Is the CCSD density matrix that of any state? HSeOH with its H1–O–Se–H2 dihedral at 60°, (4e, 4o)

The model geometry is C1, with these bond lengths in Å: Se–O 1.81; O–H1 0.97; Se–H2 1.48. Angles: H1–O–Se 106°, H2–Se–O 97°. Dihedral: H1–O–Se–H2 −91°. From there the two halves turn rigidly about Se–O, until the dihedral H1–O–Se–H2 is 60°. H is the Coulomb Hamiltonian of 4 electrons in the 4 natural orbitals of a singlet CASSCF/cc-pVDZ solution, with 20 inner orbitals kept full. This finite model is defined by its integrals in double precision, and its lower bounds say nothing about the continuum.

Orbitals (main atomic weights):
1: σ(O–H1); O 2p 66%, H1 1s 29%
2: σ(Se–O); O 2p 64%, Se 4p 33%
3: σ*(Se–O); Se 4p 51%, O 2p 26%, non-valence 12%
4: σ*(O–H1); H1 1s 59%, O 2p 23%, non-valence 11%

The determinant Φ with occupations |2200⟩ lies at −2475.8009 hartree. E is H's lowest singlet eigenvalue, in millihartree (mEh) from there, and −E will be called the correlation energy. Which positivity conditions do the CCSD moments break, and does that take the CCSD energy below E?

Energy bounds are rounded outwards (lower ones down, upper ones up), and the Hartree–Fock, MP2, CCSD and CCSD(T) energies towards E. The bounds' gaps, and the percentages that follow, come from the printed numbers.

⟨H⟩ is linear in the one- and two-electron density matrices (the moments), so its minimum under conditions that every state obeys is a lower bound, here certified in interval arithmetic. The minimizing moments are called the optimum. With annihilators a, occupations n = a†a and their total N, ⟨B†B⟩ ≥ 0 for any linear combination B of monomials aa (D), a†a† (Q) or a†a (G). For aaa (T1) or a†aa (T2), the three-electron terms cancel in ⟨B†B + BB†⟩ ≥ 0. The moments are spin-invariant, and obey the sum rules ⟨X(N − 4)⟩ = ⟨XS_z⟩ = 0 for X = 1 or a†a.

Full CI (20 singlet functions) gives a state Ψ with the leading weights |2200⟩ 0.970, |2020⟩ 0.015, |0202⟩ 0.0085, |1111⟩ 0.0062, |0022⟩ 0.00029. Ψ proves E ≤ −58.968 and is numerically exact, so a lower bound's gap to that is its own slack. MP2, CCSD (iterated from the CISD amplitudes) and CCSD(T) are floating-point values for the same H, on the restricted Hartree–Fock solution that Φ relaxes to. Its HOMO–LUMO gap is 1.04 hartree. In mEh from Φ, it lies at −0.017, MP2 at −46.310, CCSD at −58.820 and CCSD(T) at −58.836.

The CCSD moments are symmetrized matrix elements between its left (Λ) and right states. They obey the sum rules and give its energy, but since the two states differ, squares need not be positive. Like the optima, they are uncertified. In this selection, n with no arrow counts both spins, and S is an orbital's spin.
rounded mean of | Ψ | CCSD | DQG+T1+T2 | DQG
n₁ | 1.976 | 1.976 | 1.975 | 1.974
n₂ | 1.963 | 1.963 | 1.963 | 1.961
n₃ | 0.037 | 0.037 | 0.037 | 0.039
n₄ | 0.024 | 0.024 | 0.025 | 0.026
a†₃↑a†₃↓a₂↓a₂↑ | −0.122 | −0.122 | −0.122 | −0.128
a†₄↑a†₄↓a₁↓a₁↑ | −0.093 | −0.092 | −0.093 | −0.098
a†₃↑a†₃↓a₁↓a₁↑ | −0.009 | −0.009 | −0.009 | −0.012
S₁·S₄ | −0.004 | −0.004 | −0.004 | −0.004

An eigenvalue is the least value of a condition's mean square over B with coefficients of norm 1. For the CCSD moments:
condition | eigenvalue | its operator B
D | −0.00005 | 0.73 a₄↓a₄↑ − 0.67 a₃↓a₃↑ + …
Q | −0.00005 | 0.71 a†₁↑a†₁↓ − 0.69 a†₂↑a†₂↓ + …
G | −0.00005 | 0.52 a†₁↑a₄↑ − 0.52 a†₁↓a₄↓ + 0.46 a†₂↑a₃↑ − 0.46 a†₂↓a₃↓ + …
T1 | above −10⁻⁵ | –
T2 | −0.00004 | 0.54 n₃↓a₂↑ + 0.40 n₃↑a₂↑ − 0.38 a†₄↑a₃↑a₁↑ + 0.29 n₄↑a₂↑ − 0.26 a†₄↓a₃↑a₁↓ + …

CCSD violates D, for example on orbitals 1 [σ(O–H1)], 2 [σ(Se–O)], 3 [σ*(Se–O)] and 4 [σ*(O–H1)]. Take B₁ = a₂↑a₁↑ and B₂ = a₄↑a₃↑.
rounded mean of | Ψ | CCSD
B₁†B₁ = n₁↑n₂↑ | 0.970465 | 0.970442
B₂†B₂ = n₃↑n₄↑ | 0.001232 | 0.000934
B₁†B₂ = a†₁↑a†₂↑a₄↑a₃↑ | −0.030711 | −0.030322
In the last column the cross term's size exceeds the Cauchy–Schwarz limit √(0.970442×0.000934) = 0.030106. For B = B₁ + 30B₂, ⟨B†B⟩ = 0.970442 + 900×0.000934 − 60×0.030322 = −0.008278, against 0.236605 in Ψ.

CCSD violates G, for example on orbitals 1 [σ(O–H1)], 2 [σ(Se–O)], 3 [σ*(Se–O)] and 4 [σ*(O–H1)]. Take B₁ = a†₃↑a₂↓, B₂ = a†₂↑a₃↓ and B₃ = a†₁↑a₄↓.
rounded mean of | Ψ | CCSD
B₁†B₁ = n₂↓(1−n₃↑) = n₂↓ − n₂↓n₃↑ | 0.978316 | 0.978473
B₂†B₂ = (1−n₂↑)n₃↓ = n₃↓ − n₂↑n₃↓ | 0.015564 | 0.015397
B₃†B₃ = (1−n₁↑)n₄↓ = n₄↓ − n₁↑n₄↓ | 0.009081 | 0.008965
B₁†B₂ = a†₂↓a₃↑a†₂↑a₃↓ = −a†₂↑a†₂↓a₃↓a₃↑ | 0.122307 | 0.121922
B₁†B₃ = a†₂↓a₃↑a†₁↑a₄↓ = −a†₁↑a†₂↓a₄↓a₃↑ | −0.013653 | −0.013730
B₂†B₃ = a†₃↓a₂↑a†₁↑a₄↓ = −a†₁↑a†₃↓a₄↓a₂↑ | −0.003005 | −0.003070
For B = 4B₁ − 33B₂ − 5B₃, the last column gives ⟨B†B⟩ = 16×0.978473 + 1089×0.015397 + 25×0.008965 − 264×0.121922 + 40×0.013730 − 330×0.003070 = −0.004282, against 0.094699 in Ψ.

The lower bounds L are:
conditions | L | gap over −E | seconds
DQ | −176.222 | 199% | 0.03
DQG | −60.679 | 2.9% | 0.05
DQG+T1 | −59.379 | 0.70% | 0.07
DQG+T1+T2 | −59.068 | 0.17% | 0.1
Each comes with an identity ⟨H⟩ − L = a sum of squares, which holds for any moments that obey the sum rules. Split by condition, the certificates found give, in mEh:
certificate | moments | D | Q | G | T1 | T2 | rounding | ⟨H⟩ − L
DQ | Ψ | 58.895 | 58.359 | – | – | – | 0.000 | 117.254
DQ | CCSD | 58.957 | 58.445 | – | – | – | 0.000 | 117.402
DQG | Ψ | 0.070 | 0.073 | 1.567 | – | – | 0.001 | 1.711
DQG | CCSD | 0.068 | 0.068 | 1.723 | – | – | 0.000 | 1.859
DQG+T1 | Ψ | 0.014 | 0.121 | 0.267 | 0.008 | – | 0.001 | 0.411
DQG+T1 | CCSD | −0.012 | −0.067 | 0.620 | 0.018 | – | 0.000 | 0.559
DQG+T1+T2 | Ψ | 0.000 | 0.000 | 0.080 | 0.000 | 0.019 | 0.001 | 0.100
DQG+T1+T2 | CCSD | 0.000 | 0.000 | 0.189 | 0.001 | 0.058 | 0.000 | 0.248

CCSD is at least 0.148 mEh above E (about 0.25% of −E), although no state has its moments. CCSD(T) is at least 0.132 mEh above E (about 0.22% of −E). MP2 is at least 12.658 mEh above E (about 21% of −E).